Critical couplings of the tail 1/r⁵ with interior 3, from Birman–Schwinger traces

In the continuum in three dimensions, H = −∇² − g v(r) (ħ = 1, mass ½), with v(r) = 3 for r < 1 and v(r) = 1/r⁵ beyond. Bound states with ℓ = 3 appear at couplings g₁ < g₂ < …. Bound the first two from the sums Tₙ = Σⱼ gⱼ⁻ⁿ, then repeat for ℓ = 4 and for ℓ = 5.

Bounds are rounded outwards (lower ones down, upper ones up). Percentages come from the printed numbers.

At zero energy and r < 1 the radial function is r³f, with f″ + 8f′/r = −g v f and f(0) = 1, and for r > 1 the decaying radial function is h/r⁴, with h″ − 6h′/r = −g v h and h(∞) = 1. They match when the Jost function D(g) = f h + (f′h − f h′)/7, at r = 1, vanishes. In f = Σ(−g)ⁿfₙ and h = Σ(−g)ⁿhₙ, each order multiplies by v and then turns r^p into r^(p+2)/((p + 2)(p + 9)) inside, and r^(−p) into r^(2−p)/((p − 2)(p + 5)) outside. With D = Σ(−g)ⁿdₙ:

f₁ = r²/6 and h₁ = 1/(30r³), so at r = 1, f₁ = 1/6, f₁′ = 1/3, h₁′ = −1/10
d₁ = 3/14 + 1/21 = 11/42 ≈ 0.2619048
f₂ = r⁴/88 and h₂ = 1/(2340r⁶), so at r = 1, f₂ = 1/88, f₂′ = 1/22, h₂′ = −1/390
d₂ = 1/56 + 1/105 + 1/1260 = 71/2520 ≈ 0.02817460
f₃ = r⁶/2288 and h₃ = 1/(336960r⁹), so at r = 1, f₃ = 1/2288, f₃′ = 3/1144, h₃′ = −1/37440
d₃ = 1/1232 + 1/1320 + 1/6552 + 1/147420 = 11213/6486480 ≈ 0.001728673
d₄ = 21737/311351040, d₅ ≈ 2.014803×10⁻⁶, d₆ ≈ 4.384429×10⁻⁸

Decimals are shown rounded, and later steps use unrounded values. D is the determinant Π(1 − g/gⱼ) of a positive kernel, so T₁ = d₁, T₂ = d₁T₁ − 2d₂, and so on by Newton's identities:

T₂ = 121/1764 − 71/1260 = 3/245 ≈ 0.01224490
T₃ = 11/3430 − 781/105840 + 11213/2162160 = 746/735735 ≈ 0.001013952
T₄ = 373/1404585 − 71/205800 + 11213/24766560 − 21737/77837760 = 465001/4944139200 ≈ 0.00009405095
T₅ ≈ 9.021227×10⁻⁶, T₆ ≈ 8.753874×10⁻⁷

Positivity means Tₙ^(−1/n) < g₁ < Tₙ₋₁/Tₙ. By Bonferroni's inequalities, the first zero of D cut off at order n is a lower bound for odd n and an upper one for even n. A validated node count gives 10.23224 < g₁ < 10.23225, and brackets give each printed bound's relative error, from the middle of that interval.

n | Tₙ^(−1/n) | Tₙ₋₁/Tₙ | zero at order n
1 | 3.8 (63%) | none | 3.8 (63%)
2 | 9.0 (12%) | 21.4 (109%) | none
3 | 9.95 (2.8%) | 12.1 (18%) | 6.6 (35%)
4 | 10.154 (0.76%) | 10.79 (5.5%) | none
5 | 10.208 (0.24%) | 10.43 (1.9%) | 9.1 (11%)
6 | 10.2242 (0.079%) | 10.306 (0.72%) | none

Four traces also define a 2×2 Ritz problem, (T₁ − gT₂)(T₃ − gT₄) = (T₂ − gT₃)², or g² − 98.88377g + 935.8597 = 0. Its roots G₁ ≈ 10.60067 and G₂ ≈ 88.283 give g₁ ≤ 10.61, 1.5 times closer than T₃/T₄, and g₂ ≤ 88.3. Taking G₂⁻⁴ ≈ 1.646×10⁻⁸ out of T₄ raises that trace's bound from 10.15451 to g₁ ≥ 10.15495, which removes 0.57% of its error. Taking G₁⁻³ ≈ 0.00083946 out of T₃ gives g₂ ≥ 17.8, which is 29% below the node count's g₂ ≈ 25.166.

For ℓ = 4, the divisors are (p + 2)(p + 11) and (p − 2)(p + 7), and D = f h + (f′h − f h′)/9:
f₁ = 3r²/22 and h₁ = 1/(36r³), so at r = 1, f₁ = 3/22, f₁′ = 3/11, h₁′ = −1/12
d₁ = 1/6 + 1/27 = 11/54 ≈ 0.2037037
f₂ = 9r⁴/1144 and h₂ = 1/(3240r⁶), so at r = 1, f₂ = 9/1144, f₂′ = 9/286, h₂′ = −1/540
d₂ = 1/88 + 7/1188 + 1/1944 = 95/5346 ≈ 0.01777030
f₃ = 3r⁶/11440 and h₃ = 1/(524880r⁹), so at r = 1, f₃ = 3/11440, f₃′ = 9/5720, h₃′ = −1/58320
d₃ = 1/2288 + 1/2574 + 17/213840 + 1/262440 = 34109/37528920 ≈ 0.0009088724
d₄ = 101219/3242498688
T₂ = 121/2916 − 95/2673 = 191/32076 ≈ 0.005954608
T₃ = 191/157464 − 95/26244 + 34109/12509640 = 8999/28146690 ≈ 0.0003197179
T₄ = 8999/138174660 − 18145/171478296 + 34109/184232880 − 101219/810624672 ≈ 0.00001958782
Then g² − 144.6996g + 2057.832 = 0, so 15.03 ≤ g₁ ≤ 15.99 and, from T₃, 23.7 ≤ g₂ ≤ 128.8.

For ℓ = 5, the divisors are (p + 2)(p + 13) and (p − 2)(p + 9), and D = f h + (f′h − f h′)/11:
f₁ = 3r²/26 and h₁ = 1/(42r³), so at r = 1, f₁ = 3/26, f₁′ = 3/13, h₁′ = −1/14
d₁ = 3/22 + 1/33 = 1/6 ≈ 0.1666667
f₂ = 3r⁴/520 and h₂ = 1/(4284r⁶), so at r = 1, f₂ = 3/520, f₂′ = 3/130, h₂′ = −1/714
d₂ = 9/1144 + 4/1001 + 1/2772 = 881/72072 ≈ 0.01222389
f₃ = 3r⁶/17680 and h₃ = 1/(771120r⁹), so at r = 1, f₃ = 3/17680, f₃′ = 9/8840, h₃′ = −1/85680
d₃ = 3/11440 + 9/40040 + 19/408408 + 1/424116 = 59093/110270160 ≈ 0.0005358929
d₄ = 6053/378069120
T₂ = 1/36 − 881/36036 = 10/3003 ≈ 0.003330003
T₃ = 5/9009 − 881/432432 + 59093/36756720 = 32/255255 ≈ 0.0001253648
T₄ = 16/765765 − 4405/108216108 + 59093/661620960 − 6053/94517280 = 22333/4088164080 ≈ 5.462843×10⁻⁶
Then g² − 199.1998g + 3961.791 = 0, so 20.68 ≤ g₁ ≤ 22.5 and, from T₃, 30.1 ≤ g₂ ≤ 177.

In these two cases node counts give g₁ ≈ 15.215 and 21.042, and g₂ ≈ 33.485 and 42.720, so g₂/g₁ goes from 2.46 to 2.20 and 2.03. Bargmann's 1/T₁ now falls short of g₁ by 68% and 71%, and T₂^(−1/2) by 15% and 18%. These intervals don't order the second ℓ = 3 level and the first ℓ = 5 level, which the node count puts at g ≈ 25.166 and 21.042.